Two electrons in LiHe₂⁵⁺, with neighbouring nuclei 0.6 bohr apart

Nuclei of charges 3, 2 and 2 are fixed with the last two 0.6 bohr from the first, at 120°. In atomic units and in the continuum, an electron has h = −∇²/2 − Σ Zₖ/rₖ. Bound the lowest level E of H = h₁ + h₂ + 1/r₁₂.

Final and intermediate bounds are rounded outwards (lower ones down, upper ones up). Gaps come from the printed bounds.

1. The united atom. Sharing the kinetic energy and the repulsion as 3/7, 2/7, 2/7 makes H an average of ions of charge 7. Their bare ground state has ⟨r₁₂⟩ = 5/16, so Bazley's projection gives E ≥ −49 + min(16/5, 147/8) = −45.8.

2. The two lowest levels e₁ and e₂ of h. With K = (κ² − ∇²)/2, each 1/rₖ is K/κ on e^(−κrₖ) and at most K/(2κ) on its K-orthogonal complement (Coulomb Sturmians). In K's inner product their normalized overlap is S = (1 + κd)e^(−κd) at distance d. So h's nth level is at least −κ²/2 if Σ Zₖ + λₙ ≤ 2κ, where λₙ is the nth largest eigenvalue of SₖₗZₗ.
At κ = 5.17, S is at most 0.1845 (d = 0.6) and 0.0296 (d = 0.6√3), and λ₁ is at most the largest row sum with the weights 1, 0.44, 0.44:
nucleus 1: 3 + 1.76·0.1845 ≤ 3.325
nuclei 2 and 3: 2 + (3·0.1845 + 0.88·0.0296)/0.44 ≤ 3.318
As 7 + 3.325 ≤ 2·5.17, e₁ ≥ −5.17²/2 ≥ −13.37.
At κ = 4.56, S, rounded up by less than 0.001, is 0.243 and 0.051, and by interlacing λ₂ is at most the largest absolute row sum after removing nucleus 1:
nuclei 2 and 3: 2 + 2·0.051 = 2.102
As 7 + 2.102 ≤ 2·4.56, e₂ ≥ −10.40. Without repulsion, E ≥ −2·13.37 = −26.74.

3. Projecting on the unknown orbital. With Δ = e₂ − e₁, the dipole sum rule limits each coordinate's variance in h's ground state to 1/(2Δ), so ⟨r₁₂⟩ ≤ √(3/Δ) for two electrons in it. Bazley's bound 2e₁ + min(√(Δ/3), Δ) rises with both levels, so their lower bounds may stand in.
E ≥ −2·13.37 + min(√(2.97/3), 2.97) ≥ −25.75.

4. A trial state. Put both electrons in (2 + s)e^(−s) at nucleus 1, with s = 4.2r. Its kinetic energy is (7/26)·4.2², its self-repulsion is (20405/43264)·4.2, and its potential is 4.2·v(s), with v = 1/s − (1/s + 33/26 + 7s/13 + s²/13)e^(−2s).
Charge 3 at the centre: v = 19/26.
Charge 4 at distance 0.6: s = 2.52 and v ≥ 0.37409.
So E ≤ (7/13)·4.2² − 8.4·(3·(19/26) + 4·0.37409) + (20405/43264)·4.2 ≤ −19.50.

Result: −25.75 ≤ E ≤ −19.50. Relative to the trial state's total binding, 19.50, the gaps are 135% (united atom), 37.1% (no repulsion) and 32.1% (sum rule). A Gaussian basis gives e₁ ≈ −11.17 and e₂ ≈ −6.62 (uncertified), with which step 3 would give −21.11.

Second case. Nuclei of charges 3, 2 and 2 are fixed with the last two 0.8 bohr from the first, at 120°.

1. The united atom. As in the last case.

2. The two lowest levels e₁ and e₂ of h.
At κ = 5.05, S is at most 0.0887 (d = 0.8) and 0.0074 (d = 0.8√3), and λ₁ is at most the largest row sum with the weights 1, 0.25, 0.25:
nucleus 1: 3 + 0.0887 ≤ 3.089
nuclei 2 and 3: 2 + (3·0.0887 + 0.5·0.0074)/0.25 ≤ 3.080
As 7 + 3.089 ≤ 2·5.05, e₁ ≥ −5.05²/2 ≥ −12.76.
At κ = 4.52, S, rounded up by less than 0.001, is 0.125 and 0.014, and by interlacing λ₂ is at most the largest absolute row sum after removing nucleus 1:
nuclei 2 and 3: 2 + 2·0.014 = 2.028
As 7 + 2.028 ≤ 2·4.52, e₂ ≥ −10.22. Without repulsion, E ≥ −2·12.76 = −25.52.

3. Projecting on the unknown orbital.
E ≥ −2·12.76 + min(√(2.54/3), 2.54) ≥ −24.60.

4. A trial state. Put both electrons in e^(−s) at nucleus 1, with s = 2.9r. Its kinetic energy is (1/2)·2.9², its self-repulsion is (5/8)·2.9, and its potential is 2.9·v(s), with v = 1/s − (1/s + 1)e^(−2s).
Charge 3 at the centre: v = 1.
Charge 4 at distance 0.8: s = 2.32 and v ≥ 0.41721.
So E ≤ 2.9² − 5.8·(3 + 4·0.41721) + (5/8)·2.9 ≤ −16.85.

Result: −24.60 ≤ E ≤ −16.85. Relative to the trial state's total binding, 16.85, the gaps are 172% (united atom), 51.5% (no repulsion) and 46.0% (sum rule). A Gaussian basis gives e₁ ≈ −9.64 and e₂ ≈ −6.18 (uncertified), with which step 3 would give −18.21.

Third case. Nuclei of charges 3, 2 and 2 are fixed with the last two 1.1 bohr from the first, at 120°.

1. The united atom. As in the last case.

2. The two lowest levels e₁ and e₂ of h.
At κ = 5.01, S is at most 0.0264 (d = 1.1) and 0.0008 (d = 1.1√3), and λ₁ is at most the largest row sum with the weights 1, 0.078, 0.078:
nucleus 1: 3 + 0.312·0.0264 ≤ 3.009
nuclei 2 and 3: 2 + (3·0.0264 + 0.156·0.0008)/0.078 ≤ 3.017
As 7 + 3.017 ≤ 2·5.01, e₁ ≥ −5.01²/2 ≥ −12.56.
At κ = 4.51, S, rounded up by less than 0.001, is 0.042 and 0.002, and by interlacing λ₂ is at most the largest absolute row sum after removing nucleus 1:
nuclei 2 and 3: 2 + 2·0.002 = 2.004
As 7 + 2.004 ≤ 2·4.51, e₂ ≥ −10.18. Without repulsion, E ≥ −2·12.56 = −25.12.

3. Projecting on the unknown orbital.
E ≥ −2·12.56 + min(√(2.38/3), 2.38) ≥ −24.23.

4. A trial state. Put both electrons in e^(−s) at nucleus 1, with s = 2.8r. Its kinetic energy is (1/2)·2.8², its self-repulsion is (5/8)·2.8, and its potential is 2.8·v(s), with v = 1/s − (1/s + 1)e^(−2s).
Charge 3 at the centre: v = 1.
Charge 4 at distance 1.1: s = 3.08 and v ≥ 0.32187.
So E ≤ 2.8² − 5.6·(3 + 4·0.32187) + (5/8)·2.8 ≤ −14.41.

Result: −24.23 ≤ E ≤ −14.41. Relative to the trial state's total binding, 14.41, the gaps are 218% (united atom), 74.3% (no repulsion) and 68.1% (sum rule). A Gaussian basis gives e₁ ≈ −8.24 and e₂ ≈ −5.51 (uncertified), with which step 3 would give −15.53.